Lower bounds from smaller clusters, for charges (+3, −1, −1, −2) of masses (10, 10, 1, 1)

Four point charges move in continuous three-dimensional space, with H = Σ pᵢ²/2mᵢ + Σᵢ<ⱼ qᵢqⱼ/rᵢⱼ and ħ = 1. Particles 1 to 4 have charges +3, −1, −1, −2 and masses 10, 10, 1, 1. E is the bottom of the spectrum, at zero total momentum. Labels such as 12 name groups of particles. Bound E by splitting H.

Bounds are rounded outwards (lower ones down, upper ones up). Gaps, and percentages of them, come from the printed numbers.

If H is split into pieces, E is at least the sum of their ground energies. An attraction −g/r with kinetic energy νk²/2, where the momentum k is conjugate to the separation, has the ground energy −g²/(2ν). An isolated pair has ν = 1/mᵢ + 1/mⱼ:
attracting pairs | g | ν | energy alone
12 | 3 | 0.2 | −22.5
13 | 3 | 1.1 | −45/11
14 | 6 | 1.1 | −16.36

Drop the repulsions (23, 24, 34) and divide each particle's kinetic energy equally among its attractions. Rounded down, the pairs get ν₁₂ = 2/15; ν₁₃ = ν₁₄ = 31/30, so E ≥ −½[9/(2/15) + 9/(31/30) + 36/(31/30)] ≥ −55.53. Better, particle 1 gives all to 12. Then ν₁₂ = 0.2; ν₁₃ = ν₁₄ = 1, and E ≥ −½[9/0.2 + 9/1 + 36/1] = −45.00.

At zero total momentum p₁ can be eliminated, and any combination Σcₙpₙ with cⱼ − cᵢ = 1 (and c₁ = 0) is conjugate to the separation of i and j. A semidefinite program picks
k₁₂ = p₂ + 0.415p₃ + 0.291p₄, ν₁₂ = 0.1978
k₁₃ = 0.014p₂ + p₃ + 0.015p₄, ν₁₃ = 1.06
k₁₄ = 0.039p₂ + 0.056p₃ + p₄, ν₁₄ = 1.081
To three decimals, Σνk² is 0.2p₂² + 1.097p₃² + 1.098p₄² + 0.199p₂·p₃ + 0.2p₂·p₄ + 0.201p₃·p₄, and twice the kinetic energy is 0.2p₂² + 1.1p₃² + 1.1p₄² + 0.2p₂·p₃ + 0.2p₂·p₄ + 0.2p₃·p₄. Unrounded, the latter minus the former is positive semidefinite. So E ≥ −½[9/0.1978 + 9/1.06 + 36/1.081] ≥ −43.65.

A triple can also keep part of a repulsion. Each takes a positive part of the kinetic form, which fixes its three ν (rounded here, with their shares of the isolated values; the rest of each is spent in triples that lack that pair). Its energy is at least inf (hφ)/φ for its Hamiltonian h and any φ > 0 (Barta). Here log φ is a polynomial of 255 terms in compactified distances, and Bernstein expansions verify the infimum. With optimized shares:
123: potential −0.3/r₁₂ − 1.02/r₁₃ + 1/r₂₃, with ν₁₂ = 0.02043 (10%), ν₁₃ = 0.23937 (22%), ν₂₃ = 0.16435 (15%). Its pair 12 alone would have −2.203, and the triple is above −2.221.
124: potential −2.7/r₁₂ − 4.86/r₁₄ + 2/r₂₄, with ν₁₂ = 0.1795 (90%), ν₁₄ = 0.8205 (75%), ν₂₄ = 0.8134 (74%). Its pair 12 alone would have −20.31, and the triple is above −26.079.
134: potential −1.98/r₁₃ − 1.14/r₁₄ + 2/r₃₄, with ν₁₃ = 0.8442 (77%), ν₁₄ = 0.2790 (25%), ν₃₄ = 0.9866 (49%). Its pair 14 alone would have −2.329, and the triple is above −2.338.
So E ≥ −2.221 − 26.079 − 2.338 ≥ −30.64.

From above, the separately calculated fragments 124 + 3 give E ≤ −30.52, which 200 correlated Gaussians don't improve. Relative to that energy:
pieces | E ≥ | gap | seconds
pairs, equal shares | −55.53 | 82% | –
pairs, tuned shares | −45.00 | 47% | –
pairs, mixed momenta | −43.65 | 43% | 0.02
triples | −30.64 | 0.39% | 55
Thus −30.64 ≤ E ≤ −30.52, from the row for triples. Triples close 99% of the gap that pairs leave.

The rest is uncertified. The triples' own trial energies add up to −30.55, so up to about 75% of their gap comes from bounding them, and the rest from the splitting. With the repulsions dropped, the best triples would give about −43.5. The last column is the loss, relative to |E|, of the best splitting without that triple and its copies.
triple | loss without it
123 | 2.9%
124 | 29%
134 | 6.3%